An interlayer exciton

The carriers' planes are d = 0.2 apart, so v = 1/√(r² + 0.04). In excitonic units the relative motion in the continuum plane has H = −½∇² + V, with V = −v. Enclose E, the third level with angular momentum m = 1.

Bounds are rounded outwards (lower ones down, upper ones up), and coefficients so as to lower each tangent and raise the parabola. Gaps and percentages come from the printed numbers.

On radial functions, with measure r dr, H = −½(d²/dr² + (1/r)d/dr) + 0.5/r² + V. Near 0, v ≈ 5 − 62.5r², and far out v ≈ 1/r − 0.02/r³. Since V ≥ −1/r, the Coulomb level with two nodes, n = 7/2, gives E ≥ −1²/(2·3.5²) = −2/49. V is convex in 1/r, so it lies above its tangent at r = 12, −0.00003 − 0.9996/r. Hence E ≥ −0.00003 − 0.9996²/(2·3.5²) ≥ −0.04082. V is concave in r², so it lies below the parabola −0.04053 + 0.000009871r² that touches at r = 37. Its frequency is ω = √0.000019742, so E ≤ −0.04053 + 6ω ≤ −0.01387.

Some values, each from the unrounded v:
r | r·v | V | tangent | parabola
0.5 | 0.928 | −1.86 | −2.00 | −0.0405
2 | 0.995 | −0.498 | −0.500 | −0.0405
5 | 0.999 | −0.200 | −0.200 | −0.0403
9 | 1.00 | −0.111 | −0.111 | −0.0397
10 | 1.00 | −0.100 | −0.100 | −0.0395
20 | 1.00 | −0.0500 | −0.0500 | −0.0366
30 | 1.00 | −0.0333 | −0.0334 | −0.0316
50 | 1.00 | −0.0200 | −0.0200 | −0.0159
90 | 1.00 | −0.0111 | −0.0111 | 0.0394

Temple's E ≥ ⟨H⟩ − variance/(ρ − ⟨H⟩) needs a floor ρ under all but three levels of m = 1. The tangent at r = 20, with n = 9/2, gives −0.00001 − 0.9999²/(2·4.5²) ≥ −0.0247. That is used as ρ.

Lehmann's and Ritz's bounds from r (1 + αr)exp(−αr), with a geometric sequence of α chosen afresh in each row. The moments (uncertified) are Ritz's, and the variance is that of the mixture with the highest Temple bound. Gaps are relative to the binding at the best upper bound.
functions | first α | ratio | ⟨r⟩ | ⟨v⟩ | variance | lower | upper | gap/binding | seconds, given the α
3 | 0.15 | 2 | 24.4 | 0.0521 | 1.3e-4 | −0.048 | −0.036 | 0.30 | 0.01
4 | 0.2 | 1.2 | 19.9 | 0.0631 | 6.5e-5 | −0.0414 | −0.0373 | 0.10 | 0.01
5 | 0.2 | 1.2 | 18.7 | 0.0734 | 6.0e-5 | −0.0410 | −0.0390 | 0.050 | 0.01
7 | 0.2 | 1.5 | 18.7 | 0.0791 | 1.7e-5 | −0.04079 | −0.04021 | 0.014 | 0.02
10 | 0.1 | 1.5 | 18.2 | 0.0801 | 1.5e-6 | −0.040400 | −0.040388 | 3.0e-4 | 0.02
14 | 0.1 | 1.5 | 18.2 | 0.0801 | 3.0e-7 | −0.0403901 | −0.0403886 | 3.7e-5 | 0.03
19 | 0.09 | 1.3 | 18.2 | 0.0801 | 4.4e-10 | −0.040388920 | −0.040388896 | 5.9e-7 | 0.04

So −0.040388920 ≤ E ≤ −0.040388896. Half of the variance comes from r < 5.2 with three functions, and from r < 4.3 with 19. Relative to the binding energy, the earlier lower bounds fall short of the best upper one by 1.1% (Coulomb) and 1.1% (tangent).

Varying d:
d | tangent | parabola | lower | upper
0.07 | −0.04083 | −0.01387 | −0.040752 | −0.040749
0.14 | −0.04083 | −0.01388 | −0.040585 | −0.040582
0.2 | −0.04082 | −0.01387 | −0.040389 | −0.040388
0.28 | −0.04081 | −0.01387 | −0.040085 | −0.040083
0.56 | −0.04075 | −0.01387 | −0.038855 | −0.038853